Choosing moments to bound the energy of a 16-site piece of the square lattice in the attractive Hubbard model

The sites, with one orbital each, lie on a square grid:

 1   2
 3   4   5   6   7
 8   9      10  11  12  13
                    14  15  16

The 19 nearest-neighbour bonds are 1–2, 3–4–5–6–7, 8–9, 10–11–12–13, 14–15–16, 1–3, 2–4, 3–8, 4–9, 6–10, 7–11, 12–14 and 13–15. The Hamiltonian is H = −t Σ hᵢⱼ + U Σ nᵢ↑nᵢ↓, where hᵢⱼ = Σσ (c†ᵢσ cⱼσ + h.c.) hops along a bond. Here t = 1 and U = −2, so energies are in units of t.

E₀ is the lowest energy of this finite lattice model with 16 electrons. Which of 10 families of constraints raise a lower bound on it most cheaply?

Bounds are rounded outwards (lower ones down, upper ones up), and in the table of candidates, shares between 1.5% and 2% are rounded down. Unless stated otherwise, gaps and percentages come from the printed numbers.

The one-electron levels are ±2.578, ±2.388, ±1.989, ±1.093, ±1, ±0.670, ±0.223 and 0 (twice), so 16 free electrons leave an open shell, with two in the two orbitals at 0, at a total of −19.88. With the interaction, the best determinant found gives E₀ ≤ −28.750, and a matrix-product state of bond dimension 200 gives E₀ ≤ −29.567. Their difference, 0.817, serves as the correlation energy.

A ground state makes the matrix ⟨A†B⟩ positive semidefinite for A, B in any list of operators, and has ⟨A†(Σnᵢ − 16)⟩ = 0, so the least ⟨H⟩ under these conditions is a lower bound. The first list has 1, cᵢσ, nᵢ, nᵢ↑nᵢ↓, cᵢ↑cᵢ↓, the spins Sᵢ and their adjoints. Averaging over spin rotations, particle–hole conjugation and the eight permutations of the sites that preserve H leaves 333 unknown moments, and the bound is −35.883, which up to rounding is the free value plus U for eight pairs. No state has the optimal moments found. They make site 4 empty, single and double with probabilities p₀ = 0.500, p₁ = 0.000 and p₂ = 0.500, for which Cauchy–Schwarz limits √(⟨h₂₄⟩² + ⟨h₃₄⟩² + ⟨h₄₅⟩² + ⟨h₄₉⟩²) to √(8p₁)(√p₀ + √p₂) = 0.00, yet they have √(1.191² + 0.072² + 1.043² + 1.191²) = 1.98.

At site 3 the equations of motion are
  [c₃↑, H] = −c₁↑ − c₄↑ − c₈↑ − 2n₃↓c₃↑,
  [n₃↓c₃↑, H] = −2n₃↓c₃↑ − (n₃↓c₁↑ − S⁻₃c₁↓ + c†₁↓c₃↑c₃↓) − (n₃↓c₄↑ − S⁻₃c₄↓ + c†₄↓c₃↑c₃↓) − (n₃↓c₈↑ − S⁻₃c₈↓ + c†₈↓c₃↑c₃↓).
They suggest some of these 10 candidates, each taken together with adjoints, spin-rotated images and i ↔ j:
- Hubbard operators: nᵢ↓cᵢ↑ on the 16 sites
- bond hops: c†ᵢσ cⱼσ′ on the 19 bonds
- bond pairs: cᵢσ cⱼσ′ on the 19 bonds
- spin-dressed electrons: Sᶻᵢcⱼ↑ + S⁻ᵢcⱼ↓ on the 19 bonds
- pair-dressed holes: c†ⱼ↓cᵢ↑cᵢ↓ on the 19 bonds
- exchange operators: Sᵢ·Sⱼ on the 19 bonds
- assisted hops: Σσ (nᵢ,−σ − ½)c†ᵢσ cⱼσ on the 19 bonds
- distant pair dressings: c†ₖ↓cᵢ↑cᵢ↓ on the 22 pairs i, k two bonds apart
- two-site density matrices: ρ ⪰ 0 on the 19 bonds
- four-site density matrices: ρ ⪰ 0 on the 40 connected sets of four

Each round tries every candidate left. The table gives the share of the remaining gap that it closes, and in brackets the moments that it adds. Of those that close at least 2% and a third of the round's largest share, the best per added moment is kept. A row ends when its family is kept, and too large means over 3500 moments. Nothing tried in round 6 reaches 2%, so we stop there. Figures for sets whose bounds aren't printed use unrounded values.

candidate | round 1 | round 2 | round 3 | round 4 | round 5 | round 6
Hubbard operators | 83% (101)
bond hops | 57% (419) | 0% (419) | 0.4% (400) | 4% (400) | 9% (330)
bond pairs | 0% (156) | 0% (156) | 0% (137) | 0% (137) | 1.5% (118) | 1% (110)
spin-dressed electrons | 39% (278) | 13% (396)
pair-dressed holes | 0% (253) | 9% (383) | 14% (649) | 29% (886)
exchange operators | 0% (208) | 0% (208) | 0% (208) | 0% (208) | 0% (208) | <0.1% (325)
assisted hops | 37% (850) | 0% (838) | 0% (838) | 0.2% (838) | <0.1% (800) | too large
distant pair dressings | 0% (338) | 15% (476) | 17% (777)
two-site density matrices | 25% (12) | 0% (0) | 0% (0) | 2% (0) | 0.2% (0) | 0.3% (0)
four-site density matrices | too large | too large | too large | too large | too large | too large

round | added | moments | largest block | seconds for the kept set | E₀ ≥ | gap/correlation energy
1 | Hubbard operators | 434 | 24 | 0.1 | −30.642 | 132%
2 | spin-dressed electrons | 830 | 48 | 0.4 | −30.505 | 115%
3 | distant pair dressings | 1607 | 74 | 2.1 | −30.344 | 95%
4 | pair-dressed holes | 2493 | 98 | 5.9 | −30.117 | 67%
5 | bond hops | 2823 | 98 | 9.7 | −30.070 | 62%

The distant pair dressings work together with the Hubbard operators: they raise the bound by under 0.001 in round 1, but by 0.166 in round 2. Once the Hubbard operators are in, the gain from bond hops falls from 3.629 to under 0.001. Leaving one family out of the final set multiplies its gap by 3.4 (Hubbard operators), 1.32 (spin-dressed electrons), 1.48 (distant pair dressings), 1.49 (pair-dressed holes) and 1.09 (bond hops).

Here are some uncertified moments of the optima found, beside the symmetry-averaged trial state's. Spin correlations are left out where the energy needn't fix them yet.

moment | round 1 | round 2 | round 5 | trial state
⟨n₆⟩ | 1.000 | 1.000 | 1.000 | 0.999
⟨n₇⟩ | 1.000 | 1.000 | 1.000 | 1.003
⟨n₁↑n₁↓⟩ | 0.359 | 0.355 | 0.343 | 0.330
⟨n₂↑n₂↓⟩ | 0.376 | 0.374 | 0.358 | 0.335
⟨n₃↑n₃↓⟩ | 0.374 | 0.372 | 0.349 | 0.332
⟨n₄↑n₄↓⟩ | 0.346 | 0.339 | 0.327 | 0.310
⟨n₅↑n₅↓⟩ | 0.366 | 0.362 | 0.347 | 0.329
⟨n₆↑n₆↓⟩ | 0.351 | 0.345 | 0.333 | 0.317
⟨n₇↑n₇↓⟩ | 0.413 | 0.411 | 0.396 | 0.377
⟨h₁₂⟩ | 1.161 | 1.158 | 1.121 | 1.065
⟨h₁₃⟩ | 1.119 | 1.110 | 1.149 | 1.231
⟨h₂₄⟩ | 0.950 | 0.947 | 0.982 | 1.092
⟨h₃₄⟩ | 0.365 | 0.390 | 0.349 | 0.178
⟨h₄₅⟩ | 1.072 | 1.070 | 1.062 | 0.971
⟨h₅₆⟩ | 1.154 | 1.156 | 1.182 | 1.297
⟨h₆₇⟩ | 0.876 | 0.878 | 0.864 | 0.801
⟨S₁·S₂⟩ | – | −0.081 | −0.090 | −0.086
⟨S₁·S₃⟩ | – | −0.073 | −0.092 | −0.107
⟨S₂·S₄⟩ | – | −0.054 | −0.069 | −0.086
⟨S₃·S₄⟩ | – | −0.006 | −0.008 | −0.001
⟨S₄·S₅⟩ | – | −0.070 | −0.081 | −0.073
⟨S₅·S₆⟩ | – | −0.082 | −0.097 | −0.117

With the multipliers checked in interval arithmetic, the families kept give −30.070 ≤ E₀ ≤ −29.567. For other values of U, here is the bracket with the first list and Hubbard operators, and the share of it that one more family closes. Families that would need 1800 moments or more in the original model are left out.

U | −8 | 1 | 2 | 4 | 8 | 16
E₀ ≤ | −69.697 | −16.425 | −13.567 | −9.557 | −5.697 | −3.051
E₀ ≥ | −71.672 | −16.897 | −14.642 | −11.410 | −7.672 | −4.434
bond hops | <0.1% | 0% | 0% | 0% | <0.1% | 0.1%
bond pairs | 0% | 0% | 0% | 0% | 0% | 0%
spin-dressed electrons | 10% | 59% | 59% | 57% | 58% | 61%
pair-dressed holes | 15% | 5% | 4% | 4% | 4% | 2%
exchange operators | 0% | 0% | 0% | 0% | 0% | 0%
assisted hops | 0% | 0% | 0% | 0% | 0% | 0%
distant pair dressings | 8% | 18% | 10% | 4% | 1% | 0.2%
two-site density matrices | 0% | 0% | 0% | 0% | 0% | 0%